Lower bounds from smaller clusters, for charges (−3, +4, +3, −3) of masses (10, 2, 2, 1)

Four point charges move in continuous three-dimensional space, with H = Σ pᵢ²/2mᵢ + Σᵢ<ⱼ qᵢqⱼ/rᵢⱼ and ħ = 1. Particles 1 to 4 have charges −3, +4, +3, −3 and masses 10, 2, 2, 1. E is the bottom of the spectrum, at zero total momentum. Labels such as 12 name groups of particles. Bound E by splitting H.

Bounds are rounded outwards (lower ones down, upper ones up). Gaps, and percentages of them, come from the printed numbers.

If H is split into pieces, E is at least the sum of their ground energies. An attraction −g/r with kinetic energy νk²/2, where the momentum k is conjugate to the separation, has the ground energy −g²/(2ν). An isolated pair has ν = 1/mᵢ + 1/mⱼ:
attracting pairs | g | ν | energy alone
12 | 12 | 0.6 | −120
13 | 9 | 0.6 | −67.5
24 | 12 | 1.5 | −48
34 | 9 | 1.5 | −27

Drop the repulsions (14, 23) and divide each particle's kinetic energy equally among its attractions. Rounded down, the pairs get ν₁₂ = ν₁₃ = 0.3; ν₂₄ = ν₃₄ = 0.75, so E ≥ −½[144/0.3 + 81/0.3 + 144/0.75 + 81/0.75] = −525.00. Better, particle 1 gives all to 12; 2 gives all to 12; 3 gives 0.9 to 13 and 0.1 to 34; 4 gives 0.6 to 24 and 0.4 to 34. Then ν₁₂ = ν₂₄ = 0.6; ν₁₃ = ν₃₄ = 0.45, and E ≥ −½[2 × 144/0.6 + 2 × 81/0.45] = −420.00.

At zero total momentum p₁ can be eliminated, and any combination Σcₙpₙ with cⱼ − cᵢ = 1 (and c₁ = 0) is conjugate to the separation of i and j. A semidefinite program picks
k₁₂ = p₂ + 0.152p₃ + 0.375p₄, ν₁₂ = 0.55
k₁₃ = 0.101p₂ + p₃ + 0.305p₄, ν₁₃ = 0.505
k₂₄ = −0.205p₂ + 0.1p₃ + 0.795p₄, ν₂₄ = 0.963
k₃₄ = 0.066p₂ − 0.307p₃ + 0.693p₄, ν₃₄ = 0.76
To three decimals, Σνk² is 0.599p₂² + 0.599p₃² + 1.098p₄² + 0.199p₂·p₃ + 0.199p₂·p₄ + 0.2p₃·p₄, and twice the kinetic energy is 0.6p₂² + 0.6p₃² + 1.1p₄² + 0.2p₂·p₃ + 0.2p₂·p₄ + 0.2p₃·p₄. Unrounded, the latter minus the former is positive semidefinite. So E ≥ −½[144/0.55 + 81/0.505 + 144/0.963 + 81/0.76] ≥ −339.17.

A triple can also keep part of a repulsion. Each takes a positive part of the kinetic form, which fixes its three ν (rounded here, with their shares of the isolated values; the rest of each is spent in triples that lack that pair). Its energy is at least inf (hφ)/φ for its Hamiltonian h and any φ > 0 (Barta). Here log φ is a polynomial of 255 terms in compactified distances, and Bernstein expansions verify the infimum. With optimized shares:
123: potential −6.72/r₁₂ − 8.1/r₁₃ + 8.04/r₂₃, with ν₁₂ = 0.3193 (53%), ν₁₃ = 0.4600 (77%), ν₂₃ = 0.4680 (47%). Its pair 13 alone would have −71.32, and the triple is above −72.224.
124: potential −5.28/r₁₂ − 7.8/r₂₄ + 7.92/r₁₄, with ν₁₂ = 0.2793 (47%), ν₂₄ = 0.6062 (40%), ν₁₄ = 0.1071 (9.7%). Its pair 24 alone would have −50.18, and the triple is above −50.658.
134: potential −0.9/r₁₃ − 1.98/r₃₄ + 1.08/r₁₄, with ν₁₃ = 0.09695 (16%), ν₃₄ = 0.25777 (17%), ν₁₄ = 0.05588 (5.1%). Its pair 34 alone would have −7.604, and the triple is above −7.803.
234: potential −4.2/r₂₄ − 7.02/r₃₄ + 3.96/r₂₃, with ν₂₄ = 0.7308 (49%), ν₃₄ = 1.0543 (70%), ν₂₃ = 0.0423 (4.2%). Its pair 34 alone would have −23.37, and the triple is above −26.240.
So E ≥ −72.224 − 50.658 − 7.803 − 26.240 ≥ −156.93.

From above, the separately calculated fragments 12 + 34 give E ≤ −147.00, which 200 correlated Gaussians don't improve. Relative to that energy:
pieces | E ≥ | gap | seconds
pairs, equal shares | −525.00 | 257% | –
pairs, tuned shares | −420.00 | 186% | –
pairs, mixed momenta | −339.17 | 131% | 0.04
triples | −156.93 | 6.8% | 83
Thus −156.93 ≤ E ≤ −147.00, from the row for triples. Triples close 95% of the gap that pairs leave.

The rest is uncertified. The triples' own trial energies add up to −155.36, so up to about 16% of their gap comes from bounding them, and the rest from the splitting. With the repulsions dropped, the best triples would give about −331. The last column is the loss, relative to |E|, of the best splitting without that triple and its copies.
triple | loss without it
123 | 35%
124 | 26%
134 | 1.2%
234 | 15%